Kerr modes with frequency doubling on an open chain of five sites

The a are boson annihilation operators, with no limit on the numbers n = a†a. Enclose the lowest eigenvalue E₀ of
  (a) H = −8a₃†a₃ + 2a₁†²a₁² + 3a₂†²a₂² + 3a₃†²a₃² + 3a₄†²a₄² + 2a₅†²a₅² − (8a₂² + 8a₃² + 8a₄² + 6a₂†²a₁ + a₃†²a₂ + a₄†²a₃ + 6a₅†²a₄ + h.c.)
  (b) H = −8a₁†a₁ − 2a₂†a₂ + a₃†a₃ − 2a₄†a₄ − 8a₅†a₅ + 2a₁†²a₁² + 2a₂†²a₂² + 3a₃†²a₃² + 2a₄†²a₄² + 2a₅†²a₅² − (3a₁² + 6a₂² + 6a₃² + 6a₄² + 3a₅² + a₂†²a₁ + a₃†²a₂ + a₄†²a₃ + a₅†²a₄ + h.c.)
  (c) H = a₁†a₁ − 8a₂†a₂ + a₃†a₃ − 8a₄†a₄ + a₅†a₅ + a₁†²a₁² + 3a₂†²a₂² + 3a₃†²a₃² + 3a₄†²a₄² + a₅†²a₅² − (8a₁² + 8a₂² + 12a₃² + 8a₄² + 8a₅² + a₂†²a₁ + a₃†²a₂ + a₄†²a₃ + a₅†²a₄ + h.c.)

Bounds are rounded outwards (lower ones down, upper ones up). Percentages come from the rounded numbers as printed.

(a) With |A|² = A†A, put each term that changes the n's into a square:
  (3/2)|4a₁ − a₂²|² = 24a₁†a₁ + (3/2)a₂†²a₂² − (6a₂†²a₁ + h.c.)
  (1/2)|2a₂ − a₃²|² = 2a₂†a₂ + (1/2)a₃†²a₃² − (a₃†²a₂ + h.c.)
  (1/3)|3a₃ − a₄²|² = 3a₃†a₃ + (1/3)a₄†²a₄² − (a₄†²a₃ + h.c.)
  2|3a₄ − a₅²|² = 18a₄†a₄ + 2a₅†²a₅² − (6a₅†²a₄ + h.c.)
  (4/3)|−6 + a₂²|² = 48 + (4/3)a₂†²a₂² − (8a₂² + h.c.)
  (8/5)|−5 + a₃²|² = 40 + (8/5)a₃†²a₃² − (8a₃² + h.c.)
  (4/3)|−6 + a₄²|² = 48 + (4/3)a₄†²a₄² − (8a₄² + h.c.)
Since a†²a² = n(n − 1), what is left is −136 and a function of each whole number n:
  2n₁(n₁ − 1) − 24n₁ ≥ −84, at n₁ = 6
  (1/6)n₂(n₂ − 1) − 2n₂ ≥ −7, at n₂ = 6
  (9/10)n₃(n₃ − 1) − 11n₃ ≥ −196/5, at n₃ = 7
  (4/3)n₄(n₄ − 1) − 18n₄ ≥ −70, at n₄ = 7
  nothing on site 5
The squares are nonnegative, so adding all this gives E₀ ≥ −1681/5 = −336.2.

For an upper bound, take coherent states with α = (2.2, 2.8, 2.4, 2.6, 2.8), which replace each a and a† by its α. Then ⟨H⟩ = −8·5.76 + 2·23.4256 + 3·61.4656 + 3·33.1776 + 3·45.6976 + 2·61.4656 − 16·7.84 − 16·5.76 − 16·6.76 − 12·17.248 − 2·16.128 − 2·16.224 − 12·20.384 = −297.3232.

Hence −336.2 ≤ E₀ ≤ −297.3232, a gap of 13% of the trial energy's depth below the vacuum (at 0).

(b) Take
  (1/2)|2a₁ − a₂²|² = 2a₁†a₁ + (1/2)a₂†²a₂² − (a₂†²a₁ + h.c.)
  (1/6)|3a₂ − 2a₃²|² = (3/2)a₂†a₂ + (2/3)a₃†²a₃² − (a₃†²a₂ + h.c.)
  (1/3)|3a₃ − a₄²|² = 3a₃†a₃ + (1/3)a₄†²a₄² − (a₄†²a₃ + h.c.)
  (1/2)|2a₄ − a₅²|² = 2a₄†a₄ + (1/2)a₅†²a₅² − (a₅†²a₄ + h.c.)
  (3/4)|−4 + a₁²|² = 12 + (3/4)a₁†²a₁² − (3a₁² + h.c.)
  (6/5)|−5 + a₂²|² = 30 + (6/5)a₂†²a₂² − (6a₂² + h.c.)
  2|−3 + a₃²|² = 18 + 2a₃†²a₃² − (6a₃² + h.c.)
  (6/5)|−5 + a₄²|² = 30 + (6/5)a₄†²a₄² − (6a₄² + h.c.)
  (3/5)|−5 + a₅²|² = 15 + (3/5)a₅†²a₅² − (3a₅² + h.c.)
What is left is −105 and
  (5/4)n₁(n₁ − 1) − 10n₁ ≥ −25, at n₁ = 4
  (3/10)n₂(n₂ − 1) − (7/2)n₂ ≥ −12, at n₂ = 6
  (1/3)n₃(n₃ − 1) − 2n₃ ≥ −4, at n₃ = 3
  (7/15)n₄(n₄ − 1) − 4n₄ ≥ −32/3, at n₄ = 5
  (9/10)n₅(n₅ − 1) − 8n₅ ≥ −22, at n₅ = 5
So E₀ ≥ −536/3 ≥ −178.6667.

For an upper bound, take coherent states with α = (2, 2.2, 1.8, 2.2, 2.2). Then ⟨H⟩ = −8·4 − 2·4.84 + 3.24 − 2·4.84 − 8·4.84 + 2·16 + 2·23.4256 + 3·10.4976 + 2·23.4256 + 2·23.4256 − 6·4 − 12·4.84 − 12·3.24 − 12·4.84 − 6·4.84 − 2·9.68 − 2·7.128 − 2·8.712 − 2·10.648 = −163.2096.

Hence −178.6667 ≤ E₀ ≤ −163.2096, a gap of 9.5% of the trial energy's depth below the vacuum (at 0).

(c) Take
  |a₁ − a₂²|² = a₁†a₁ + a₂†²a₂² − (a₂†²a₁ + h.c.)
  (1/2)|2a₂ − a₃²|² = 2a₂†a₂ + (1/2)a₃†²a₃² − (a₃†²a₂ + h.c.)
  (1/2)|2a₃ − a₄²|² = 2a₃†a₃ + (1/2)a₄†²a₄² − (a₄†²a₃ + h.c.)
  (1/6)|6a₄ − a₅²|² = 6a₄†a₄ + (1/6)a₅†²a₅² − (a₅†²a₄ + h.c.)
  |−8 + a₁²|² = 64 + a₁†²a₁² − (8a₁² + h.c.)
  (8/7)|−7 + a₂²|² = 56 + (8/7)a₂†²a₂² − (8a₂² + h.c.)
  (12/5)|−5 + a₃²|² = 60 + (12/5)a₃†²a₃² − (12a₃² + h.c.)
  (4/3)|−6 + a₄²|² = 48 + (4/3)a₄†²a₄² − (8a₄² + h.c.)
  (4/5)|−10 + a₅²|² = 80 + (4/5)a₅†²a₅² − (8a₅² + h.c.)
What is left is −308 and
  nothing on site 1
  (6/7)n₂(n₂ − 1) − 10n₂ ≥ −240/7, at n₂ = 6
  (1/10)n₃(n₃ − 1) − n₃ ≥ −3, at n₃ = 5
  (7/6)n₄(n₄ − 1) − 14n₄ ≥ −49, at n₄ = 6
  (1/30)n₅(n₅ − 1) + n₅ ≥ 0, at n₅ = 0
So E₀ ≥ −2760/7 ≥ −394.2858.

For an upper bound, take coherent states with α = (3, 2.4, 2.2, 2.4, 3.2). Then ⟨H⟩ = 9 − 8·5.76 + 4.84 − 8·5.76 + 10.24 + 81 + 3·33.1776 + 3·23.4256 + 3·33.1776 + 104.8576 − 16·9 − 16·5.76 − 24·4.84 − 16·5.76 − 16·10.24 − 2·17.28 − 2·11.616 − 2·12.672 − 2·24.576 = −353.488.

Hence −394.2858 ≤ E₀ ≤ −353.488, a gap of 12% of the trial energy's depth below the vacuum (at 0).